Ground-state conditions that use the Hamiltonian: 8 electrons in 6 orbitals of 1,2,4,5-tetrazine

1,2,4,5-tetrazine (C₂H₂N₄, SMILES c1nncnn1, with its heavy atoms numbered from the left). Bond lengths in Å: N3–C4, C4–N5 1.32; N5–N6 1.30. We keep 8 electrons in 6 localized RHF/6-31G orbitals, and freeze the other 34. Filled in the mean field: 1 = σ(N5–N6), 2 = sp(N6), 3 = sp(N5), 4 = π(N3–C4–N5). Empty: 5 = π*(C4–N5–N6), 6 = σ*(N5–N6).

H = Σ h_pq E_pq + ½ Σ (pq|rs)(E_pq E_rs − δ_qr E_ps), where E_pq = a_p†a_q + b_p†b_q, and a and b annihilate up and down electrons. Our bounds are for this finite model, defined by these rounded integrals, with h_pq = h_qp, (pq|rs) = (qp|rs) = (rs|pq) and all others zero. Repulsion integrals under 8 were replaced by their mean field. All energies are in millihartree.
h11 = −4605, h22 = −3450, h33 = −3680, h44 = −2736, h55 = −3134, h66 = −3394, h12 = −163, h13 = −179, h14 = 9, h16 = −102, h23 = −58, h24 = 15, h25 = 25, h26 = 170, h34 = −26, h36 = −127, h45 = 465, h56 = 34
(11|11) = 817, (11|22) = 514, (11|33) = 514, (11|44) = 334, (11|55) = 500, (11|66) = 752, (22|22) = 782, (22|33) = 304, (22|44) = 226, (22|55) = 370, (22|66) = 538, (33|33) = 781, (33|44) = 350, (33|55) = 490, (33|66) = 538, (44|44) = 408, (44|55) = 376, (44|66) = 332, (55|55) = 480, (55|66) = 511, (66|66) = 751
(12|12) = 26, (13|13) = 26, (14|14) = 9, (15|15) = 21, (16|16) = 191, (25|25) = 22, (26|26) = 37, (34|34) = 18, (35|35) = 45, (36|36) = 37, (45|45) = 81, (56|56) = 30
(11|12) = 15, (11|13) = 15, (11|26) = −47, (11|36) = 47, (11|45) = −98, (22|12) = 30, (22|16) = −136, (22|25) = −25, (22|36) = 34, (22|45) = −43, (33|13) = 30, (33|16) = 136, (33|26) = −34, (33|34) = 8, (33|45) = −120, (33|56) = 8, (44|12) = −8, (44|16) = 51, (44|26) = −13, (44|36) = −8, (44|45) = 20, (55|13) = 9, (55|16) = 53, (55|26) = −22, (55|36) = 8, (55|45) = −58, (66|12) = 10, (66|13) = 10, (66|25) = −8, (66|26) = −35, (66|36) = 35, (66|45) = −102
(12|13) = 8, (12|16) = −19, (12|26) = −24, (13|16) = 19, (13|36) = 24, (13|45) = −10, (14|15) = −10, (14|35) = −10, (14|56) = −14, (15|34) = −8, (15|35) = 14, (15|46) = −10, (15|56) = 11, (16|25) = 9, (16|26) = −11, (16|36) = −11, (16|45) = −37, (25|56) = −9, (26|45) = 8, (34|35) = −26, (34|56) = −8, (35|56) = 16, (46|56) = −12

We want to raise a lower bound on the energy E of the lowest singlet by using that it is an eigenstate, and not just any state. The variational 2-RDM (two-electron reduced density matrix) lower bound, or bootstrap, is a semidefinite program. Its unknowns are the one- and two-body moments (expectation values), and it minimizes ⟨H⟩ under conditions that the true state meets. The moments that it finds, the minimizer, need not be those of any state. They can be taken real, and averaged over spin rotations. They obey the sum rules ⟨N⟩ = 8, ⟨E_pq N⟩ = 8⟨E_pq⟩ and ⟨S²⟩ = 0, with ⟨b_p†a_q S₊⟩ = 0 since S₊ = Σ a_p†b_p annihilates a singlet. The usual conditions are ⟨O†O⟩ ≥ 0 for every O that removes two electrons (the P condition), adds two (Q) or moves one (G), and each splits into a singlet and a triplet block by the spin of O. We first tried the removal, attachment and spin-flip conditions below on top of P, Q and G, with thresholds just under the exact ones, but together they closed under 1% of the gap. So, to give them more to do, we start with Q alone. At each step we try further conditions, going on to larger ones, up to a limit, if none gains much. We shortlist them by their results, and from that list keep the cheapest that gains at least half as much as the best.

For orbital 1, say, α1 = a1†a1, β1 = b1†b1, n1 = E11, m1 = 2 − n1, S1 is its spin, and z1, s1 and d1 project on zero, single and double occupation. A configuration lists the number of electrons in each orbital. The upper bound comes from a trial state, here the lowest singlet eigenvector, at −17372.449. Its main configurations, with their weights rounded down, are 222200 98.1%, 222020 0.68%, 022202 0.57%, 220220 0.19%, 122111 0.10%, 202202 0.03%. Numbers are computed in floating point unless they are called proved. Proved bounds are rounded outwards. Unproved energies and gains can be off by 1 in their last digit, as we round them so that they add up. Working uses the printed numbers, an expectation value given without working uses the unrounded moments, and a 0 may be a small number rounded.

Erdahl's T1 condition is ⟨O†O + OO†⟩ ≥ 0 for any sum O of products of three annihilators. The three-body terms cancel.
If O takes the state into sectors whose energies are all at least E + Δ, then ⟨O†[H, O]⟩ ≥ Δ⟨O†O⟩. With O a combination of single annihilators (removal) or creators (attachment), this is a matrix condition on the two-body moments, as in the extended Koopmans theorem. For spin flips, O is a combination of the a_p†b_q, and we add the same inequality for O†, which cancels the three-body terms.

We need proved thresholds Δ. The trial state proves E ≤ −17372.449, and P, Q, G and all of T1 prove these bounds on the neighbouring sectors, all rounded outwards.
Removing an electron gives a doublet, at least −16899.632. So removal energies are at least −16899.632 − (−17372.449) ≥ 472.
Adding an electron gives a doublet, at least −17208.205. So attachment energies are at least −17208.205 − (−17372.449) ≥ 164.
Flipping a spin gives a triplet, at least −17137.735. So spin-flip energies are at least −17137.735 − (−17372.449) ≥ 234.

Step 1. Q alone gives −17531.522, which leaves a gap of 159.073. We show a few of the moments, rounded, in units of 10⁻³. We mostly pick ones that differ a lot from the trial state's, or that a test below depends on.
moment | meaning | trial state | minimizer
d5 | π*(C4–N5–N6) doubly occupied | 10 | −944
d6 | σ*(N5–N6) doubly occupied | 7 | −986
z1 | σ(N5–N6) empty | 6 | 0
n5n6 | electrons in π*(C4–N5–N6) times electrons in σ*(N5–N6) | 2 | 1959
S5·S6 | spin correlation of π*(C4–N5–N6) and σ*(N5–N6) | −1 | −1455
E54 | an electron from π(N3–C4–N5) to π*(C4–N5–N6) | −15 | −289
E61E54 | electrons from σ(N5–N6) to σ*(N5–N6) and from π(N3–C4–N5) to π*(C4–N5–N6) | 57 | 381
Against the trial state, the minimizer changes the terms of H that move no electrons by −144.42. Among the others, it saves most on moving an electron from π(N3–C4–N5) to π*(C4–N5–N6) (−31.67), then two electrons from σ(N5–N6) and π(N3–C4–N5) to π*(C4–N5–N6) and σ*(N5–N6) (−24.11).

The largest Δ at which each condition holds in the trial state is 516 for removal, 166 for attachment and 242 for spin flips, and in the minimizer −7491, 111 and −53. That leaves out the eigenvectors of the right-hand side's matrix with eigenvalues under 0.0001.

At each step we search separately for broken removal, attachment and spin-flip inequalities, and reserve up to two numbered tests for them in this step, and up to one in each later step, even if other kinds of test promise more. To find the other numbered tests, we scan thousands of simple inequalities at the minimizer, and pick a few that it breaks, favouring short ones with a large estimated gain.

(1) This tests the energy of flipping a spin in π*(C4–N5–N6), with O = a5†b5. We write out the commutator's largest terms, with the moments as plain numbers, and add the others last.
⟨[O†, [H, O]]⟩ = ⟨80 S5·S6 + 102 E54n6 + 58 E54n5 + 37 E61E54 + 12 E64E56 − (44/3) E61n5 − (88/3) E51E65 + …⟩ = 80(−1.455) + 102(0.303) + 58(−0.2892) + 37(0.3814) + 12(0.2893) − (44/3)(−0.112) − (88/3)(−0.0558) + (−3.32) ≈ −84.72
⟨O†O + OO†⟩ = ⟨n5 − 2 d5⟩ = 1.9436
With Δ = 234, ⟨[O†, [H, O]]⟩ − Δ⟨O†O + OO†⟩ = −84.72 − 234(1.9436) ≈ −539.52, which is impossible. The trial state gives 1.82.

(2) This tests the energy of removing an electron from π*(C4–N5–N6), with O = b5.
⟨O†[H, O]⟩ = ⟨−248 n5n6 − 480 d5 + 30 S5·S6 + 87 E54n5 + 167.75 m4n5 + 51 E54n6 + 18.5 E61E54 + …⟩ = −248(1.9595) − 480(−0.944) + 30(−1.455) + 87(−0.2892) + 167.75(0.1085) + 51(0.303) + 18.5(0.3814) + 6.81 ≈ −54.13
⟨O†O⟩ = ⟨½ n5⟩ = 0.0278
With Δ = 472, ⟨O†[H, O]⟩ − Δ⟨O†O⟩ = −54.13 − 472(0.0278) ≈ −67.25, which is impossible. The trial state gives 6.66.

(3) X = 2 n6 − m1 takes integer values, so X² ≥ X.
⟨X⟩ = ⟨2 n6 − m1⟩ = 2(13) − 12 = 14
⟨X²⟩ = ⟨m1 + 4 n6 + 2 z1 + 8 d6 − 4 m1n6⟩ = 12 + 4(13) + 2(0) + 8(−986) − 4(23) = −7916
⟨½X(X − 1)⟩ = ½(−7916) − ½(14) = −3965, which is impossible. The trial state gives 11.9.

We can ask that a few orbitals have a positive reduced density matrix, with only the electron numbers and spins that the other orbitals can complete. Its higher moments are new unknowns, shared with any other condition on those orbitals.
A condition's cost is its number of Lagrange multipliers: one for an equation or inequality, and r(r + 1)/2 for each spin block with r rows, which makes 2034 for P, Q and G. Its least eigenvalue is that of its matrix at the current minimizer, in the moments' units, with a row for each distinct product of operators. Its gain is the rise in the bound when we add it and solve again. A density matrix has a row for each allowed state. Higher moments are chosen to make the least eigenvalue as large as possible, even where kept conditions share them.
To search for good orbitals for a type of condition, we estimate the gains of many choices, solve with up to three of the most promising, and list the best. Other candidates may just take the orbitals of a numbered test. In all we solve with 17 conditions, and list 12. From a long list like this one we also drop some at random, but never the best of all.
condition | cost | least eigenvalue | gain
(3) alone | 1 | – | 61.497
(2) alone | 1 | – | 35.933
(1) alone | 1 | – | 60.163
attachment energies ≥ 164 | 21 | – | 22.551
removal energies ≥ 472 | 21 | – | 36.398
(3) for every choice of orbitals | 30 | – | 61.497
density matrix of {1,5,6} | 91 | −144 | 130.093
triplet P | 120 | 0 | 0.000
singlet P | 231 | −989 | 129.223
spin-flip energies ≥ 234 | 666 | – | 108.552
singlet G | 666 | −1988 | 153.700
triplet G | 666 | −994 | 134.053
We keep the density matrix of {1,5,6}, and the gap falls to 28.980.

Step 2.
moment | meaning | trial state | minimizer
m3 | holes in sp(N5) | 5 | 41
n5 | electrons in π*(C4–N5–N6) | 21 | 89
E54 | an electron from π(N3–C4–N5) to π*(C4–N5–N6) | −15 | −57
E54n5 | an electron from π(N3–C4–N5) to π*(C4–N5–N6), times electrons in π*(C4–N5–N6) | 1 | −122
E53E56 | electrons from sp(N5) to π*(C4–N5–N6) and from σ*(N5–N6) to π*(C4–N5–N6) | 0 | −170
With K = n5 + n6 electrons excited, ⟨K(K − 1)⟩/⟨K⟩ would be 1 for double excitations alone. It is 1.01 in the trial state and 1.26 in the minimizer, whose excitations come in larger bunches.

(4) This tests the energy of flipping a spin in π(N3–C4–N5) and π*(C4–N5–N6), with O = 3 a4†b4 + a4†b5 + 5 a5†b5.
⟨[O†, [H, O]]⟩ = ⟨330 + 829 E54n6 + (1051/3) E61E54 + 556 E54n5 − (3112/3) E53E65 + 370 E64E56 − (1568/3) E63n5 + …⟩ = 330 + 829(0.1134) + (1051/3)(0.2162) + 556(−0.1217) − (3112/3)(0.0629) + 370(0.1134) − (1568/3)(0.0743) + (−45.59) ≈ 324.37
⟨O†O + OO†⟩ = ⟨1 + (17/2) m4 + (49/2) n5 − 18 z4 − 50 d5 + ½ m4n5 + (122/3) S4·S5 + 2 E54 − 10 E54n5 + 6 E54m4⟩ = 2.3068
With Δ = 234, ⟨[O†, [H, O]]⟩ − Δ⟨O†O + OO†⟩ = 324.37 − 234(2.3068) ≈ −215.42, which is impossible. The trial state gives 120.19. Mixing in 215.42/335.61 ≈ 64% of the trial state would repair it, so alone it can close at most that much of the gap.

(5) This tests the amplitude for moving two electrons from sp(N5) and σ*(N5–N6) to π*(C4–N5–N6) with the P operators u = a3b6, v = b4a5 and w = a5b5.
⟨u†u⟩ = ⟨α3β6⟩ = ⟨½ n6 − ¼ m3n6 − ⅓ S3·S6⟩ = ½(26) − ¼(3) − ⅓(−2) ≈ 12.9
⟨v†v⟩ = ⟨β4α5⟩ = ⟨½ n5 − ¼ m4n5 − ⅓ S4·S5⟩ = ½(89) − ¼(69) − ⅓(−3) = 28.25
⟨w†w⟩ = ⟨α5β5⟩ = ⟨d5⟩ = 39
⟨u†v⟩ = ⟨−a3†b6†b4a5⟩ = ⟨−⅙ E34E65 − ⅓ E64E35⟩ = −⅙(3) − ⅓(2) ≈ −1.2
⟨u†w⟩ = ⟨a5†b5†b6a3⟩ = ⟨½ E53E56⟩ = ½(−170) = −85
⟨v†w⟩ = ⟨−b5†b4α5⟩ = ⟨−½ E54n5⟩ = −½(−122) = 61
For O = u − v + w, ⟨O†O⟩ = 12.9 + 28.25 + 39 − 2(−1.2) + 2(−85) − 2(61) ≈ −209, which is impossible. The trial state gives 21.2.

Braces limit O to some orbitals. The stability condition is ⟨[O†, [H, O]]⟩ ≥ 0 for every combination O of the E_pq, which keeps N and S and so can't lower the energy.
We solve with 16 conditions, and list 12.
condition | cost | least eigenvalue | gain
(5) alone | 1 | – | 5.078
(4) alone | 1 | – | 1.391
removal energies ≥ 472 | 21 | – | 0.000
attachment energies ≥ 164 | 21 | – | 0.323
T1 on {4,5,6} | 37 | −72 | 6.652
density matrix of {4,5,6} | 91 | −15 | 8.805
triplet P | 120 | 0.58 | 0.000
singlet P | 231 | −144 | 14.763
triplet G | 666 | −108 | 17.342
singlet G | 666 | −125 | 26.670
stability condition | 666 | – | 0.000
spin-flip energies ≥ 234 | 666 | – | 10.058
The last addition has cut the gain of removal energies ≥ 472 from 36.398 to 0.000. We keep singlet P, and the gap falls to 14.217.

Step 3.
moment | meaning | trial state | minimizer
m4 | holes in π(N3–C4–N5) | 15 | 24
n5 | electrons in π*(C4–N5–N6) | 21 | 34
m1m4 | holes in σ(N5–N6) times holes in π(N3–C4–N5) | 1 | 16
n5n6 | electrons in π*(C4–N5–N6) times electrons in σ*(N5–N6) | 2 | 27
E61E54 | electrons from σ(N5–N6) to σ*(N5–N6) and from π(N3–C4–N5) to π*(C4–N5–N6) | 57 | 252
⟨K(K − 1)⟩/⟨K⟩ is 1.86, against 1.01 in the trial state.

(6) This tests the energy of adding an electron to π(N3–C4–N5), π*(C4–N5–N6) and σ*(N5–N6), with O = 15 a4† + 10 a5† − a6†.
⟨O†[H, O]⟩ = ⟨16411 + 53093.75 m4n5 − 95644.5 m4 − 10312.5 E54² − 94800 z4 + 35495 n6 − 35656.5 m1 + …⟩ = 16411 + 53093.75(0.0472) − 95644.5(0.0237) − 10312.5(−0.2048) − 94800(0.0107) + 35495(0.0275) − 35656.5(0.0214) + (−1187.34) ≈ 16773.61
⟨O†O⟩ = ⟨101 + (225/2) m4 − 50 n5 − ½ n6 − 150 E54 + 15 E64 + 10 E65⟩ = 103.9854
With Δ = 164, ⟨O†[H, O]⟩ − Δ⟨O†O⟩ = 16773.61 − 164(103.9854) ≈ −280, which is impossible. The trial state gives 215.03. So alone it can close at most 280/495.03 ≈ 57% of the gap.

T2 is like T1, but for products of a creator followed by two annihilators. T2′ extends T2 by letting each of its two squares add its own single annihilators, on any of the same orbitals, to O.
(7) This tests the amplitude for moving two electrons from σ(N5–N6) and π(N3–C4–N5) to π*(C4–N5–N6) and σ*(N5–N6) with the T2′ operators u = a4E45, v = E16a4, w = E54a4 and x = E61a4, writing (u,v) for ⟨u†v + vu†⟩.
(u,u) = ⟨m4 − z4 − 2 S4·S5⟩ = 24 − 11 − 2(0) = 13
(v,v) = ⟨m4 − ½ m1m4 + ½ m1n6 − ½ m4n6 − 2 S1·S6⟩ = 24 − ½(16) + ½(42) − ½(22) − 2(0) = 26
(w,w) = ⟨1 − m4 − ½ n5 + z4 + ½ m4n5⟩ = 1000 − 24 − ½(34) + 11 + ½(47) = 993.5
(x,x) = ⟨2 − m1 − m4 − n6 + ½ m1m4 + ½ m1n6 + ½ m4n6 − 2 S1·S6⟩ = 2000 − 21 − 24 − 27 + ½(16) + ½(42) + ½(22) − 2(0) = 1968
(u,v) = ⟨E61E45⟩ = 25
(u,w) = ⟨½ E54²⟩ = ½(−205) = −102.5
(u,x) = ⟨E61E54⟩ = 252
(v,w) = ⟨½ E61E54⟩ = ½(252) = 126
(v,x) = ⟨E61²⟩ = −166
(w,x) = ⟨½ E61E45⟩ = ½(25) = 12.5
For O = 7u − 6v + w − x, (O,O) = 49(13) + 36(26) + 993.5 + 1968 − 84(25) + 14(−102.5) − 14(252) − 12(126) + 12(−166) − 2(12.5) = −6057.5, which is impossible. The trial state gives 1127. So alone it can close at most 6057.5/7184.5 ≈ 84% of the gap.

We solve with 15 conditions, and list 11.
condition | cost | least eigenvalue | gain
(6) alone | 1 | – | 0.020
(7) alone | 1 | – | 4.124
(7) with any coefficients | 10 | −75 | 5.443
removal energies ≥ 472 | 21 | – | 0.000
attachment energies ≥ 164 | 21 | – | 0.030
T1 on {1,2,6} | 37 | −1.4 | 0.418
density matrix of {4,5,6} | 91 | −0.66 | 1.740
triplet P | 120 | 0.11 | 0.000
spin-flip energies ≥ 234 | 666 | – | 0.754
triplet G | 666 | −4.0 | 2.728
singlet G | 666 | −63 | 12.304
We keep singlet G, and the gap falls to 1.913.

Step 4. The unit is now 10⁻⁴.
moment | meaning | trial state | minimizer
z3 | sp(N5) empty | 24 | 34
m3n6 | holes in sp(N5) times electrons in σ*(N5–N6) | 20 | 64
n5n6 | electrons in π*(C4–N5–N6) times electrons in σ*(N5–N6) | 17 | 82
S2·S3 | spin correlation of sp(N6) and sp(N5) | −1 | −2
E63² | a pair from sp(N5) to σ*(N5–N6) | −367 | −617
Against the trial state, the minimizer changes the terms of H that move no electrons by +2.56. Among the others, it saves most on moving a pair from sp(N5) to σ*(N5–N6) (−0.93), then two electrons from σ(N5–N6) and π(N3–C4–N5) to π*(C4–N5–N6) and σ*(N5–N6) (−0.71), then a pair from sp(N6) to σ*(N5–N6) (−0.49).
⟨K(K − 1)⟩/⟨K⟩ is 1.37, against 1.01 in the trial state.

(8) An odd number of electrons in sp(N6) leaves a net spin. With Y = m2 − 1 and T = S2 + 2 S3, Y + 2Tz is odd, so its square is at least 1, and averaging over rotations gives 3Y² + 4T² ≥ 3.
⟨Y²⟩ = ⟨1 − m2 + 2 z2⟩ = 10000 − 30 + 2(11) = 9992
⟨T²⟩ = ⟨¾ s2 + 3 s3 + 4 S2·S3⟩ = ¾(9) + 3(−4) + 4(−2) = −13.25
⟨3Y² + 4T² − 3⟩ = 3(9992) + 4(−13.25) − 30000 = −77, which is impossible. The trial state gives 43. So alone it can close at most 77/120 ≈ 64% of the gap.

We solve with 13 conditions, and list 9.
condition | cost | least eigenvalue | gain
(8) alone | 1 | – | 0.038
(7) with any coefficients | 10 | 9.0 | 0.000
removal energies ≥ 472 | 21 | – | 0.000
attachment energies ≥ 164 | 21 | – | 0.000
T1 on {1,3,6} | 37 | −7.6 | 0.104
density matrix of {1,3,5} | 91 | −1.8 | 0.541
triplet P | 120 | 7.2 | 0.000
spin-flip energies ≥ 234 | 666 | – | 0.000
triplet G | 666 | −12 | 0.480
We keep the density matrix of {1,3,5}, and the gap falls to 1.372.

Step 5.
moment | meaning | trial state | minimizer
d6 | σ*(N5–N6) doubly occupied | 70 | 78
n5 | electrons in π*(C4–N5–N6) | 206 | 237
n5n6 | electrons in π*(C4–N5–N6) times electrons in σ*(N5–N6) | 17 | 69
S4·S6 | spin correlation of π(N3–C4–N5) and σ*(N5–N6) | 3 | 7
E62² | a pair from sp(N6) to σ*(N5–N6) | −374 | −530
⟨K(K − 1)⟩/⟨K⟩ is 1.28, against 1.01 in the trial state.

(9) The spin of π(N3–C4–N5) can couple to σ*(N5–N6) only while that holds one electron, and S4·S6 is −¾ in a singlet and ¼ in a triplet. So S4·S6 ≤ ¼ s6.
⟨¼ s6 − S4·S6⟩ = ¼(8) − 7 = −5, which is impossible. The trial state gives 0.8.

Three sets in braces give the orbitals for each of O's three factors. Doublet or quartet limits O to that spin.
We solve with 26 conditions, and list 12.
condition | cost | least eigenvalue | gain
(9) alone | 1 | – | 0.020
removal energies ≥ 472 | 21 | – | 0.000
attachment energies ≥ 164 | 21 | – | 0.000
T1 on {1,2,6} | 37 | −1.6 | 0.011
T2′ on {4,6} | 81 | −9.3 | 0.018
density matrix of {1,2,3} | 91 | −0.43 | 0.158
triplet P | 120 | 6.4 | 0.000
T1 on {1,2,3,6} | 220 | −6.6 | 0.221
quartet T2 on {1,2,3,4,5}†{1,3,6}{2,3,6} | 465 | −7.7 | 0.285
density matrix of {1,2,3,6} | 507 | −0.64 | 0.627
spin-flip energies ≥ 234 | 666 | – | 0.000
triplet G | 666 | −14 | 0.237
We keep the density matrix of {1,2,3,6}, and the gap falls to 0.745.

How much does the threshold matter? The least spin-flip energy, from the sectors' lowest eigenvalues, is 236.8. We impose the spin-flip condition with several thresholds, valid or not.
Δ | bound at the start | with our other additions
34 | −17448.964 | −17373.194
234 | −17422.970 | −17373.194
246 | −17421.159 | −17373.141
291 | over 100 above the trial state | over 100 above the trial state
341 | over 100 above the trial state | over 100 above the trial state
From Δ = 291 on, a result lies above the trial state's −17372.449. So a threshold that is only guessed can give a false bound.

Our five additions cost 1586. Leaving out each addition in turn would lose 1.400, 0.170, 10.114, 0.076 and 0.627. For comparison, P, Q and G leave 1.777 alone, or 0.011 with all of T2′.

For the conditions that we kept, the Lagrange multipliers write H as a constant plus terms with nonnegative expectation values (a sum-of-squares certificate, too long to print). Rounding them and the trial state, checking in exact arithmetic and rounding the result outwards proves −17373.195 ≤ E ≤ −17372.449.
Evaluating the certificate in the trial state shows where the remaining gap is, rounded so as to add up: 0.239 in Q, 0.063 in the density matrix of {1,5,6}, 0.019 in singlet P, 0.296 in singlet G, 0.072 in the density matrix of {1,3,5} and 0.056 in the density matrix of {1,2,3,6}.